Quantum Max Cut on a graph with 8 vertices and 13 edges

On 8 qubits, hᵢⱼ = (1 − SWAPᵢⱼ)/2 projects on a singlet. Bound the top eigenvalue λ of Σ hᵢⱼ over the 13 edges 1–2, 1–3, 1–5, 2–3, 2–6, 3–4, 3–8, 4–5, 4–7, 5–6, 6–7, 6–8, 7–8.

Bounds are rounded outwards (lower ones down, upper ones up). Percentages come from the printed bounds, and the share of λ that the matching achieves is rounded down.

Any state's score bounds λ from below. A maximum cut, {1,4,6,8} | {2,3,5,7}, misses 2–3, 6–8, and scores 11/2 as a product state. Singlets on the matching 1–5, 2–6, 3–8, 4–7 leave 1/4 on the other edges, and score 4 + 9/4 = 6.25.

From above, a star of d edges has Σh ≤ (d+1)/2, so the positive parts of 2⟨h⟩ − 1 form a fractional matching. Its dual, yᵢ + yⱼ ≥ 1 with y = 1/2 on every vertex, gives λ ≤ (13 + 4)/2 = 8.5.

Squares of Hermitian operators are nonnegative, and expand by h² = h and {hᵢⱼ, hᵢₖ} = (hᵢⱼ + hᵢₖ − hⱼₖ)/2. Images are under (1 7)(2 8)(3 6)(4 5).
  (2 − (h₁₂ + h₁₃ + h₁₅))² = 4 − 2(h₁₂ + h₁₃ + h₁₅) − 0.5(h₂₃ + h₂₅ + h₃₅), weight 47, 2 images
  (6 − 3h₁₂ − 2h₂₃ − 4h₂₆)² = 36 − 18h₁₂ − 13h₂₃ − 22h₂₆ − 3h₁₃ − 6h₁₆ − 4h₃₆, weight 14, 2 images
  (8 − 3(h₁₃ + h₃₄) − 2h₂₃ − 5h₃₈)² = 64 − 24(h₁₃ + h₃₄) − 17h₂₃ − 35h₃₈ − 3(h₁₂ + h₂₄) − 4.5h₁₄ − 7.5(h₁₈ + h₄₈) − 5h₂₈, weight 10, 2 images
  (9 − 6h₁₅ − 3h₄₅ − 4h₅₆)² = 81 − 51h₁₅ − 30h₄₅ − 38h₅₆ − 9h₁₄ − 12h₁₆ − 6h₄₆, weight 11, 2 images
  (3 − 2(h₁₂ + h₁₃ + h₂₃))² = 9 − 6(h₁₂ + h₁₃ + h₂₃), weight 47, 2 images
The weighted sum is ≥ 0, with constant 2×47×4 + 2×14×36 + 2×10×64 + 2×11×81 + 2×47×9 = 5292. Dropping non-edges, each coefficient of −h should reach 658:
  1–2, 7–8: 47×2 + 14×18 + 10×3 + 47×6 = 658
  1–3, 6–7: 47×2 + 14×3 + 10×24 + 47×6 = 658
  1–5, 4–7: 47×2 + 11×51 = 655, short by 3 each
  2–3, 6–8: 47×0.5 + 14×13 + 10×17 + 47×6 = 657.5, short by 0.5 each
  2–6, 3–8: 14×22 + 10×35 = 658
  3–4, 5–6: 10×24 + 11×38 = 658
  4–5: 2×11×30 = 660
Since h ≤ 1, λ ≤ (5292 + 7)/658 < 8.0532.

Diagonalization certifies 7.55059 ≤ λ ≤ 7.55060. Measured from the lower end, the stars are 13% off and these squares 6.7%. At level k of a hierarchy, a semidefinite program finds the best sum of squares of degree-k polynomials in Paulis or swaps:
  Pauli level 1 (16 moments): λ ≤ 10.3644, 37% off
  swap level 1 (130 moments): λ ≤ 7.6022, 0.68% off
  Pauli level 2 (130 moments): λ ≤ 7.5588, 0.11% off
  swap level 1 plus products of two edges (349 moments, 0.4 s): λ ≤ 7.55060, <0.001% off

Uncertified ⟨h⟩ at swap level 1 (in brackets, the top eigenstate), for one edge of each symmetry class: 0.64 (0.65) on 1–2, 0.43 (0.40) on 1–3, 0.74 (0.74) on 1–5, 0.32 (0.30) on 2–3, 0.78 (0.79) on 2–6, 0.61 (0.61) on 3–4, 0.57 (0.55) on 4–5. The relaxation puts 7.505 on the 21 pairs within {1…7}, where a total spin ≥ 1/2 allows (7 − 1)(7 + 3)/8 = 7.5. That constraint with its symmetry images gains almost nothing.

Total spin 4 scores 0. For each lower total spin S, the top eigenvalue, and its bound from swap level 1 with ⟨hS²⟩ = S(S+1)⟨h⟩ imposed:
  S = 3, irrep [7,1], dimension 8 − 1 = 7: x/2 ≈ 2.907, where x³ − 11x² + 36x − 34 = 0; bound 2.953
  S = 2, irrep [6,2], dimension 28 − 8 = 20: 5.374; bound 5.450
  S = 1, irrep [5,3], dimension 56 − 28 = 28: 6.813; bound 6.970
  S = 0, irrep [4,4], dimension 70 − 56 = 14: 7.551; bound 7.577
Only S = 0 has a bound reaching λ.

By the printed squares alone, the matching achieves 6.25/8.0532 ≥ 77.6% of λ.